Onsager's bound for 32 line charges in a round harmonic trap

32 classical line charges (or point vortices) move in a plane: 20 of kind A (charge q = 2, stiffness s = 1), 10 of kind B (charge q = 1, stiffness s = 3) and 2 of kind C (charge q = 1, stiffness s = 4). A pair at distance r has the energy −qq′ ln r, and the trap gives each particle qsρ²/2, where ρ is its distance from the centre. A charge 4 of the same sign is fixed at the centre. Enclose the lowest energy E₀.

Bounds are rounded outwards (lower ones down, upper ones up). Percentage gaps come from the printed bounds, and shares of the gap are rounded so that they add up.

Onsager's idea is to smear each charge over a disc of radius a. By Newton's theorem that can only lower the repulsions, and it adds the self-energy q²(1/8 − ½ ln a). The result is a charged fluid, whose energy is convex in its density, so it can't lie below the fluid's equilibrium.

The fluid. A layer that encloses the charge y balances at ρ² = y/s, and adds (y/2)(1 − ln(y/s)) per unit charge, whose integral is y²(3/8 − ¼ ln(y/s)). Stiffer kinds lie inside, with empty gaps between them.
kind | y | ρ | energy
C | 4 to 6 | 1 to 1.225 | 3.85
B | 6 to 16 | 1.414 to 2.309 | −18.40
A | 16 to 56 | 4 to 7.483 | −1898.43
The total is −1912.98.

Smearing also raises a particle's trap energy by (1/4)qsa². The two costs are least at a² = q/s, when the disc has the fluid's density, and then total q²(3/8 − ½ ln a). The table uses the unrounded a.
kind | a | cost each | cost in all
A | 1.4142 | 0.80685 | 16.14
B | 0.5774 | 0.64965 | 6.50
C | 0.5 | 0.72157 | 1.44
Subtracting 24.08 gives E₀ ≥ −1937.06.

The best of 300 numerical descents gives −1937.06 ≤ E₀ ≤ −1934.13. Its particles lie at these ρ:
kind | fluid | crystal | 2a | median distance to the nearest particle of any kind
A | 4.00–7.48 | 10 at 5.13–5.20, 10 at 6.59 | 2.83 | 2.32
B | 1.41–2.31 | 10 at 1.80–1.94 | 1.15 | 1.00
C | 1.00–1.22 | 2 at 1.15 | 1.00 | 1.00

Overlapping discs account for 7.8% of the gap (uncertified, from unrounded values): 20 AA pairs within 2.83, the closest at 2.31 (7.7%); 8 BB pairs within 1.15, the closest at 1.00 (0.1%) and 4 BC pairs within 1.08, the closest at 1.00 (under 0.1%). The rest is the smeared crystal's energy above the fluid's. Relative to Σq² = 92, the gap is 3.2%. Other shapes, each at its best size, do no better:
smearing | lower bound | gap
hollow rings | −1941.50 | 8.0%
Gaussian clouds | −1938.83 | 5.1%
discs of one radius, 1.086 | −1943.68 | 10%